Two electrons around a fixed nucleus in two dimensions, odd under reflection: for which nuclear charges is there provably no bound state?

Electrons 1 and 2 move in a plane around a fixed nucleus whose charge Z > 0 need not be whole. Their distances from it are a and b, and from each other u. ∇ acts on the coordinates of both. E is the bottom of the spectrum for states with orbital angular momentum 0 whose spatial wave function is odd under y → −y. In units of 1/Z bohr and Z² hartree, with λ = 1/Z,
  H = −∇²/2 + V, with V = −1/a − 1/b + λ/u.
With electron 2 in its lowest p orbital (this symmetry rules out an s orbital) and electron 1 far away, the energy is E₀ = −2/9, so E ≤ E₀. The task is to prove that E = E₀, so that nothing lies below this threshold, for as small a λ as possible, and without a basis set. A bisection with variational calculations finds E < E₀ up to λ = 1.03 (computed), so no proof can reach that.

The configurations are |a − b| ≤ u ≤ a + b. The cosines of the triangle's angles at 1, 2 and the nucleus are c₁ = (a² + u² − b²)/(2au), c₂ = (b² + u² − a²)/(2bu) and c = (a² + b² − u²)/(2ab). The Cartesian coordinates x₁, y₁, x₂, y₂ are measured from the nucleus. If E < E₀, the lowest state is unique and has no nodes beyond those that its symmetry forces, so it is χ times a function of a, b and u that is symmetric in a and b, where χ = x₁y₂ − y₁x₂. As ∇²χ = 0, ∇²(χf) = χΔf, where Δf = ∇²f + 2∇χ·∇f/χ. Then
  |∇a|² = 1, |∇b|² = 1, |∇u|² = 2, ∇a·∇b = 0, ∇a·∇u = c₁, ∇b·∇u = c₂, Δa = 3/a, Δb = 3/b, Δu = 6/u.

The local energy of φ = χ exp(−S₀ − S) is
  W = Hφ/φ = V + Δ(S₀ + S)/2 − |∇(S₀ + S)|²/2.
For any state ψ of this form, integration by parts gives ⟨ψ|H − W|ψ⟩ = ∫|∇ψ − ψ∇φ/φ|²/2 ≥ 0, so E ≥ inf W (Barta's inequality), and φ need not be normalizable. Here S must be finite inside the region. It may have cusps, but no kink across a surface, which would add a delta function to W. There is nothing to spare far away, so as a → ∞, φ must decay in b exactly as the orbital does, as exp(−2b/3). So fix S₀ = 2ab/(3(a + b)), which does that for either electron, and allow only terms in S that do not disturb it. Write
  u(W − E₀) = M + λ,
where M does not depend on λ. Then E = E₀ whenever λ ≥ −inf M. M is concave in the coefficients of S, so optimizing them is a convex problem with one constraint for each configuration, and only a few constraints are active. Adding a multiple of f to S changes M at the rate u(Δf/2 − ∇(S₀ + S)·∇f). It can raise the best bound by at most its coefficient times the sum of these rates, weighted by the active constraints' Lagrange multipliers. Limits are for ε → 0⁺. Where M diverges, the constraint is that its leading coefficient is not negative, and the rates are those of that coefficient. The rates use the printed coefficients. Multipliers and optimized values are only computed. The multipliers add up to 1, apart from those where M diverges, and negligible ones are left out. “Proved” means that M ≥ the bound, with its denominators cleared, was verified rigorously for all configurations by Bernstein subdivision. Proved bounds on M are rounded down, and the final limit on Z is rounded to the safe side.

Start with S = α ln(5 + a + b), for which
  M = −u/a − u/b + 2u/9 + 3αu/(2a(5 + a + b)) + 3αu/(2b(5 + a + b)) − 2αau/(3(5 + a + b)(a + b)) − 2αbu/(3(5 + a + b)(a + b)) + 4αabu/(3(5 + a + b)(a + b)²) − (α² + α)u/(5 + a + b)² + u(3a⁴ + a³b + ab³ + 3b⁴)/(3ab(a + b)³) − 2u(a⁴ + b⁴)/(9(a + b)⁴).
With α = 3, M ≥ −1.72 is proved, which covers λ ≥ 1.72.
At the optimum, the active constraint is:
  (1) a = 13.735, b = 2.035, u = 15.77 (in line on opposite sides of the nucleus): multiplier 1
Constraint (1) lies on a = 0.5u + 0.5ℓ, b = 0.5u − 0.5ℓ for some ℓ, where
  M = −(u⁴ + 6u²ℓ² + ℓ⁴)/(36u³) + 2u/9 + α(u² − ℓ²)/(3u(5 + u)) − α(u − ℓ)/(3(5 + u)) − α(u + ℓ)/(3(5 + u)) + 3αu/((5 + u)(u + ℓ)) + 3αu/((5 + u)(u − ℓ)) − (α² + α)u/(5 + u)² − 2u/(u + ℓ) − 2u/(u − ℓ) + (2u⁴ + 9u²ℓ² + ℓ⁴)/(3u²(u² − ℓ²)).

Each new term comes from a scan of simple ones, whose constants, like that in the starting S, are sized from a computed bound state of a related system. Every candidate in turn is added, with all the coefficients roughly optimized, and one is picked by how much it narrows the gap to λ = 1.03, with a penalty for a long Δf. The other candidates shown are sampled afterwards, favouring those that gain, but leaving out any that beat it or nearly tie. Pairs of the candidates shown are tried too, though some may be skipped. A pair is kept only if it looks clearly better than those tried that include the term picked and have no tiny coefficient. The search also tries dropping a term that it added earlier, or changing any constant in it. These tries are reported only when they are adopted.

Round 1. About 70 candidates are tried for a term βf, including these:
  f = ab/(3 + a + b)³, Δf = 3a/(b(3 + a + b)³) + 3b/(a(3 + a + b)³) − 15a/(3 + a + b)⁴ − 15b/(3 + a + b)⁴ + 24ab/(3 + a + b)⁵.
  f = abu/(3 + a + b)³, Δf = 6ab/(u(3 + a + b)³) + 3au/(b(3 + a + b)³) + 3bu/(a(3 + a + b)³) + 2ac₂/(3 + a + b)³ + 2bc₁/(3 + a + b)³ − 6ab(c₁ + c₂)/(3 + a + b)⁴ − 15au/(3 + a + b)⁴ − 15bu/(3 + a + b)⁴ + 24abu/(3 + a + b)⁵.
  f = 1/(2 + u), Δf = 4/(2 + u)³ − 6/(u(2 + u)²).
  f = a³b³/(a + b)⁵, Δf = 15ab(a − b)²(a² + ab + b²)/(a + b)⁷.
  f = a²b²/(10 + a + b)³, Δf = 8a²/(10 + a + b)³ + 8b²/(10 + a + b)³ − 21a²b/(10 + a + b)⁴ − 21ab²/(10 + a + b)⁴ + 24a²b²/(10 + a + b)⁵.
  f = a²b²/(3 + a + b)³, Δf = 8a²/(3 + a + b)³ + 8b²/(3 + a + b)³ − 21a²b/(3 + a + b)⁴ − 21ab²/(3 + a + b)⁴ + 24a²b²/(3 + a + b)⁵.
With all the coefficients optimized again:
  f | rate at (1) | best β | bound
  ab/(3 + a + b)³ | −0.0016 | −31 | −1.70
  abu/(3 + a + b)³ | −0.049 | −1.5 | −1.68
  1/(2 + u) | 0.036 | 2.2 | −1.67
  a³b³/(a + b)⁵ | 0.15 | 0.22 | −1.69
  a²b²/(10 + a + b)³ | 0.15 | 0.52 | −1.68
  a²b²/(3 + a + b)³ | 0.32 | 0.31 | −1.68
Keep 1/(2 + u), so that S = α ln(5 + a + b) + β/(2 + u).
With β = 2 and α = 3, M ≥ −1.68 is proved, which covers λ ≥ 1.68.
At the optimum, the active constraints are:
  (1) a = 70.46, b = 2.16, u = 72.62 (in line on opposite sides of the nucleus): multiplier 0.99
  (2) a = 5 + ε, b = 5, u = ε (electrons 1 and 2 together): M → −3β/4, multiplier 0.01
Constraint (2) lies on a = b + ε, u = ε, where
  M → −3β/4.

Round 2. About 70 candidates are tried for a term γf, including these:
  f = a²b²/(3 + a + b)³.
  f = a³b³/(a + b)⁵.
  f = u/(3 + a + b), Δf = 6/(u(3 + a + b)) − 2(c₁ + c₂)/(3 + a + b)² − 3u/(a(3 + a + b)²) − 3u/(b(3 + a + b)²) + 4u/(3 + a + b)³.
With all the coefficients optimized again:
  f | rates at (1), (2) | weighted sum | best γ | bound
  a²b²/(3 + a + b)³ | 0.79, 0 | 0.78 | 0.46 | −1.56
  a³b³/(a + b)⁵ | 0.075, 0 | 0.074 | no gain (meaning under about 1% of what is left to gain)
  u/(3 + a + b) | −0.65, 0.23 | −0.64 | no gain
Keep a²b²/(3 + a + b)³, so that S = α ln(5 + a + b) + β/(2 + u) + γa²b²/(3 + a + b)³.
With γ = 0.4, β = 2 and α = 3, M ≥ −1.58 is proved, which covers λ ≥ 1.58.
At the optimum, the active constraints are:
  (1) a = 5.69, b = 2.39, u = 8.08 (in line on opposite sides of the nucleus): multiplier 0.693
  (2) a = 3.1, b = 3, u = 6.1 (in line on opposite sides of the nucleus): multiplier 0.23
  (3) a = 5 + ε, b = 5, u = ε (electrons 1 and 2 together): M → −3β/4, multiplier 0.07
  (4) a = 1/ε + 4, b = 4, u = 1/ε + 2 (electron 1 far away, 60° apart as seen from the nucleus): M → −7α/24 − 4γ/3 − 1/9, multiplier 0.007

Round 3. Try other constants in the term 1/(2 + u), written as 1/(k + u):
  k = 0.3: −1.68
  k = 1: −1.64
  k = 5: −1.48
  k = 10: −1.53
Keep k = 5, so that S = α ln(5 + a + b) + β/(5 + u) + γa²b²/(3 + a + b)³.
With γ = 0.4, β = 9 and α = 2.8, M ≥ −1.49 is proved, which covers λ ≥ 1.49.
At the optimum, the active constraints are:
  (1) a = 33.25, b = 2.45, u = 30.8 (in line on the same side of the nucleus): multiplier 0.42
  (2) a = 2.5, b = 2.5, u = 5 (in line on opposite sides of the nucleus): multiplier 0.41
  (3) a = 1/ε + 3.4, b = 3.4, u = 1/ε + 0.7 (electron 1 far away, 37° apart as seen from the nucleus): M → −23α/102 − 8γ/15 − 29/45, multiplier 0.17
Constraint (2) lies on a = 0.5u, b = 0.5u, where
  M = −10/3 + 7u/36 + 2γu³/(3 + u)³ − γu⁴/(12(3 + u)³) − 21γu⁴/(8(3 + u)⁴) + γu⁵/(16(3 + u)⁴) + 3γu⁵/(4(3 + u)⁵) + 6α/(5 + u) − αu/(3(5 + u)) − 3β/(5 + u)² + (β − 3α)u/(3(5 + u)²) + 2βu/(5 + u)³ − u(γu³/(4(3 + u)³) − 3γu⁴/(16(3 + u)⁴) + α/(5 + u) − β/(5 + u)²)².

Round 4. About 70 candidates are tried for a term δf, including these:
  f = ab/(3 + a + b)², Δf = 3a/(b(3 + a + b)²) + 3b/(a(3 + a + b)²) − 10a/(3 + a + b)³ − 10b/(3 + a + b)³ + 12ab/(3 + a + b)⁴.
  f = u²/(10 + a + b)², Δf = 16/(10 + a + b)² − 6u²/(a(10 + a + b)³) − 6u²/(b(10 + a + b)³) − 8u(c₁ + c₂)/(10 + a + b)³ + 12u²/(10 + a + b)⁴.
  f = 1/(2 + u).
  f = a³b³/(a + b)⁵.
  f = 1/(20 + u), Δf = 4/(20 + u)³ − 6/(u(20 + u)²).
  f = ln(5 + a + b + u), Δf = 3/(a(5 + a + b + u)) + 3/(b(5 + a + b + u)) + 6/(u(5 + a + b + u)) − 2(2 + c₁ + c₂)/(5 + a + b + u)².
  f = ln(30 + (a − b)²), Δf = 6(a − b)/(a(30 + (a − b)²)) − 6(a − b)/(b(30 + (a − b)²)) + 4/(30 + (a − b)²) − 8(a − b)²/(30 + (a − b)²)².
With all the coefficients optimized again:
  f | rates at (1), (2), (3) | weighted sum | best δ | bound
  ab/(3 + a + b)² | −0.076, −0.018, −0.23 | −0.078 | −3.4 | −1.33
  u²/(10 + a + b)² | 0.78, −0.065, 1.5 | 0.56 | no gain
  1/(2 + u) | −0.019, 0.043, 0 | 0.0097 | 0.72 | −1.47
  a³b³/(a + b)⁵ | 0.075, −0.058, 0 | 0.0077 | no gain
  1/(20 + u) | −0.0081, 0.0018, 0 | −0.0027 | −8.7 | −1.47
  ln(5 + a + b + u) | 0.26, 0.018, 0.15 | 0.14 | no gain
  ln(30 + (a − b)²) | 0.051, 0.33, 0.45 | 0.23 | 0.16 | −1.45
Keep ab/(3 + a + b)², so that S = α ln(5 + a + b) + β/(5 + u) + γa²b²/(3 + a + b)³ + δab/(3 + a + b)².
With δ = −3, γ = 0.66, β = 8.3 and α = 3.7, M ≥ −1.34 is proved, which covers λ ≥ 1.34.
At the optimum, the active constraints are:
  (1) a = 14.29, b = 1.69, u = 12.6 (in line on the same side of the nucleus): multiplier 0.53
  (2) a = 5.3, b = 2.8, u = 8.1 (in line on opposite sides of the nucleus): multiplier 0.47
  (3) a = 1/ε² + 1/ε, b = 1/ε, u = 1/ε² (both far away, in line on the same side of the nucleus): εM → 8/9 − 4γ/3, multiplier 0.15

Round 5. About 60 candidates are tried for a term ηf, including these:
  f = (a² + b² − u²)/(10 + a + b)², Δf = −2(50a + 50b + 5a² + 4ab + 5b²)(a² + b² − u²)/(ab(10 + a + b)⁴).
  f = (a − b)²/(2 + u)², Δf = 6(a − b)/(a(2 + u)²) − 6(a − b)/(b(2 + u)²) + 4/(2 + u)² − 12(a − b)²/(u(2 + u)³) + 8(a − b)(c₂ − c₁)/(2 + u)³ + 12(a − b)²/(2 + u)⁴.
  f = ln(10 + a + b + u), Δf = 3/(a(10 + a + b + u)) + 3/(b(10 + a + b + u)) + 6/(u(10 + a + b + u)) − 2(2 + c₁ + c₂)/(10 + a + b + u)².
  f = ln(30 + (a − b)²).
  f = a²b²/(10 + a + b)⁴, Δf = 8a²/(10 + a + b)⁴ + 8b²/(10 + a + b)⁴ − 28a²b/(10 + a + b)⁵ − 28ab²/(10 + a + b)⁵ + 40a²b²/(10 + a + b)⁶.
  f = 1/(3 + a + b), Δf = −3/(a(3 + a + b)²) − 3/(b(3 + a + b)²) + 4/(3 + a + b)³.
  f = ab/(10 + a + b)², Δf = 3a/(b(10 + a + b)²) + 3b/(a(10 + a + b)²) − 10a/(10 + a + b)³ − 10b/(10 + a + b)³ + 12ab/(10 + a + b)⁴.
With all the coefficients optimized again:
  f | rates at (1), (2), (3) | weighted sum | best η | bound
  (a² + b² − u²)/(10 + a + b)² | −0.43, 0.21, 0 | −0.13 | −0.14 | −1.32
  (a − b)²/(2 + u)² | −1.4, 0.20, 0 | −0.65 | −0.12 | −1.27
  ln(10 + a + b + u) | 0.28, −0.19, 0 | 0.059 | 0.38 | −1.32
  ln(30 + (a − b)²) | −0.51, 0.21, 0 | −0.17 | −0.17 | −1.32
  a²b²/(10 + a + b)⁴ | 0.0061, −0.00011, 0 | 0.0032 | 32 | −1.28
  1/(3 + a + b) | −0.00097, 0.012, 0 | 0.0051 | 2.9 | −1.32
  ab/(10 + a + b)² | 0.026, −0.014, 0 | 0.0072 | 1.3 | −1.33
Keep (a − b)²/(2 + u)², so that S = α ln(5 + a + b) + β/(5 + u) + γa²b²/(3 + a + b)³ + δab/(3 + a + b)² + η(a − b)²/(2 + u)².
With η = −0.12, δ = −4, γ = 0.66, β = 10.5 and α = 3.8, M ≥ −1.28 is proved, which covers λ ≥ 1.28.
At the optimum, the active constraints are:
  (1) a = 12.425, b = 2.225, u = 14.65 (in line on opposite sides of the nucleus): multiplier 0.68
  (2) a = 11.5, b = 1.5, u = 10 (in line on the same side of the nucleus): multiplier 0.22
  (3) a = 1, b = 0.8, u = 0.2 (in line on the same side of the nucleus): multiplier 0.1
  (4) a = 1/ε² + 1/ε, b = 1/ε, u = 1/ε² (both far away, in line on the same side of the nucleus): εM → 8/9 − 4γ/3, multiplier 0.19

Round 6. About 60 candidates are tried for a term ζf, including these:
  f = 1/(20 + u).
  f = ln(5 + u), Δf = 6/(u(5 + u)) − 2/(5 + u)².
  f = ln(30 + (a − b)²).
  f = a²b²/(10 + a + b)⁴.
  f = a²b²/(20 + a + b)⁴, Δf = 8a²/(20 + a + b)⁴ + 8b²/(20 + a + b)⁴ − 28a²b/(20 + a + b)⁵ − 28ab²/(20 + a + b)⁵ + 40a²b²/(20 + a + b)⁶.
With all the coefficients optimized again:
  f | rates at (1), (2), (3), (4) | weighted sum | best ζ | bound
  1/(20 + u) | 0.0079, −0.0083, −0.0077, 0 | 0.0028 | 11 | −1.240
  ln(5 + u) | −0.48, 0.50, 0.60, 0 | −0.16 | −1.1 | −1.215
  ln(30 + (a − b)²) | −0.42, −0.63, 0.015, 0 | −0.42 | −0.023 | −1.260
  a²b²/(10 + a + b)⁴ | 0.0036, 0.0062, 0.000034, 0 | 0.0038 | 12 | −1.254
  a²b²/(20 + a + b)⁴ | 0.0012, 0.0017, 0.0000034, 0 | 0.0012 | 29 | −1.254
Keep ln(5 + u), so that S = α ln(5 + a + b) + β/(5 + u) + γa²b²/(3 + a + b)³ + δab/(3 + a + b)² + η(a − b)²/(2 + u)² + ζ ln(5 + u).
With ζ = −1, η = −0.5, δ = −5, γ = 0.66, β = 4 and α = 4.1, M ≥ −1.223 is proved, which covers λ ≥ 1.223.
The search went further, but those steps are left out, as each gained little or was not proved.

In all, S = 4.1 ln(5 + a + b) + 4/(5 + u) + 0.66a²b²/(3 + a + b)³ − 5ab/(3 + a + b)² − 0.5(a − b)²/(2 + u)² − ln(5 + u)
proves that no such state lies below the threshold if Z ≤ 0.817.